Bosons with density-assisted hopping on the diamond chain at filling 1

Each site of the infinite diamond chain (each hub A is linked to the next through two B sites, which share a rung) holds any number of bosons, n = b†b. An A site (1/3 of all) has 4 side bonds, and a B site has 2 side bonds and 1 rung bond.
H = −Σ_side K_ij − ½ Σ_rung K_ij + Σ u_i, with K_ij = b_i†b_j + 0.1b_i†(n_i + n_j)b_j + h.c. and u = (3/2)n(n − 1).
Bound e, the lowest energy per site at mean density ⟨n⟩ = 1.

Bounds and percentage ranges are rounded outwards (lower ends down, upper ends up). Gaps and other percentages come from the printed numbers.

Anderson's bound writes H as a sum of overlapping cluster Hamiltonians h, each at least its lowest level. A chemical potential handles the density: replacing u by v = u + 1.7n shifts e by 1.7. Each h conserves N = Σ n, so small N can be diagonalized (levels at or near the minimum are rounded down, to certified floors). For the tail of large N, h is bounded by a sum of one-site floors, since K_ij ≤ κ_i + κ_j with κ = 0.9n + 0.2n².
A side bond, from A to B, has h = −K₁₂ + ¼v₁ + 0.4v₂. On |0, 2⟩, |1, 1⟩, |2, 0⟩ it is [2.56, −1.1√2, 0; −1.1√2, 1.105, −1.1√2; 0, −1.1√2, 1.6]. For N = 0…5 the lowest levels are 0, −0.456, −0.6938, −0.68, −0.408, 0.125. For whole n the floor is 0.175n² − 0.85n ≥ 0.6n − 3 on A and 0.4n² − 0.82n ≥ 0.6n − 1.24 on B, so h ≥ 0.6N − 4.24, which is at least −0.64 from N = 6 on.
A rung bond has h = −½K₁₂ + 0.2(v₁ + v₂). On |1, 1⟩, |2, 0⟩ (symmetrized) it is [0.68, −1.1; −1.1, 1.28]. For N = 0…3 the lowest levels are 0, −0.1601, −0.1602, 0.033. For whole n the floor is 0.2n² − 0.41n ≥ 0.2n − 0.42 on each end, so h ≥ 0.2N − 0.84, which is at least −0.04 from N = 4 on.
So e ≥ −1.7 + 4/3 × (−0.6938) + 1/3 × (−0.1602) ≥ −2.679.

For the star of bonds around an A site, let h be 0.91u + 1.55n at the centre, plus the mean of 1.44u + 2.72n − 3.52K over its 4 side neighbours. For N = 0…8 the lowest levels are 0, −0.698, −1.183, −1.499, −1.659, −1.6623, −1.508, −1.194, −0.719, and none is below −0.082 from there to N = 11. For whole n the floor is 0.661n² − 2.983n ≥ 0.9n − 5.7 on the centre and 0.364n² − 0.652n ≥ 0.9n − 1.648 on each of 4 tips, so h ≥ 0.9N − 12.292, which is at least −1.492 from N = 12 on.
For the star of bonds around a B site, let h be 0.2u + 0.31n at the centre, plus the mean of 0.045u + 0.14n − 0.24K over its 2 side neighbours, plus 0.08u + 0.16n − 0.25K for its rung neighbour. For N = 0…7 the lowest levels are 0, −0.1, −0.161, −0.197, −0.2119, −0.207, −0.184, −0.142, and none is below −0.082 from there to N = 19. For whole n the floor is 0.202n² − 0.431n ≥ 0.06n − 0.289 on the centre, 0.00975n² − 0.07175n ≥ 0.06n − 0.4445 on each of 2 tips and 0.07n² − 0.185n ≥ 0.06n − 0.21 on one tip, so h ≥ 0.06N − 1.388, which is at least −0.188 from N = 20 on.
The stars add up to H with u replaced by u + 1.83n, so e ≥ −1.83 + 1/3 × (−1.6623) + 2/3 × (−0.2119) ≥ −2.526.

Trial states bound e from above. The best Gutzwiller product of one-site states that was found has probabilities P(0), P(1), … ≈ 0.211, 0.446, 0.264, 0.068, 0.010, 0.001, <0.001, … with |⟨b⟩| = 1.08 on A, and 0.335, 0.471, 0.167, 0.025, 0.002, <0.001, … with |⟨b⟩| = 0.92 on B. From its unrounded amplitudes, on-site energy 1.047 and hopping −3.455 give e ≤ −2.408. Products of clusters of 2 sites, holding 1/4 of the side bonds and 1/2 of the rung bonds, give −2.413. Matrix-product states of bond dimension 2, 4, 8 and 12 give −2.449, −2.457, −2.458 and −2.458.

In the table, a cluster's bonds first have equal weights within a class, each with its share of its ends. Then each u, n and bond gets its own weight. The chemical potential is optimized for every entry. Sectors up to the listed N (lower for a row's smaller clusters) are certified one by one, on symmetric states, which hold the lowest level by Perron–Frobenius. A double star is a bond and every bond that touches it. A star's rim is the bonds among its tips. 'With all neighbours' adds every adjacent site, and all bonds among them. An asterisk means that the tail's floor is reached, so a higher N could do better. Gaps from the reweighted bounds to −2.458 are relative to T = 3.42, the size of the hopping energy in the matrix-product state.
clusters | sites | N ≤ | states in the largest sector | e ≥ (equal) | e ≥ (reweighted) | gap | seconds
bonds | 2, 2 | 24 | 25 | −2.678 | −2.676 | 6.4% | 0.2
triangles | 3 | 10 | 36 | −2.602 | −2.602 | 4.2% | 0.05
two triangles on one bond | 4 | 12 | 140 | −2.538 | −2.538 | 2.3% | 0.1
stars | 5, 4 | 32 | 3396 | −2.538 | −2.525 | 2.0% | 5
stars with their rims | 5, 4 | 19 | 1335 | −2.533 | −2.522 | 1.9% | 2
double stars | 6, 4 | 22 | 44408 | −2.522 | −2.505* | 1.4% | 32
triangles with all neighbours | 6 | 18 | 10516 | −2.510 | −2.505* | 1.4% | 4
bonds with all neighbours | 6, 4 | 18 | 10516 | −2.521 | −2.505* | 1.4% | 4

For the triangles with all neighbours, leaving the weights of n, of u or of the bonds unoptimized gives −2.506, −2.510 or −2.509. With all weights free, also making equivalent sites agree on every P(n) up to n = 4 adds nothing visible. Thus −2.505 ≤ e ≤ −2.458, and the Gutzwiller bound is too high by 1.4% to 2.9% of T.

With the hopping scaled by s, using reweighted stars with their rims:
s | e ≥ | Gutzwiller e ≤ | its largest |⟨b⟩|
1/4 | −0.232 | −0.117 | 0.81
1/2 | −0.888 | −0.766 | 0.99
3/4 | −1.682 | −1.560 | 1.05
5/4 | −3.383 | −3.283 | 1.10
As e is concave in s, the true hopping energy at s = 1 is at least (−3.383 + 2.458)/0.25 = −3.7 and at most (−2.458 + 0.888)/0.5 = −3.14.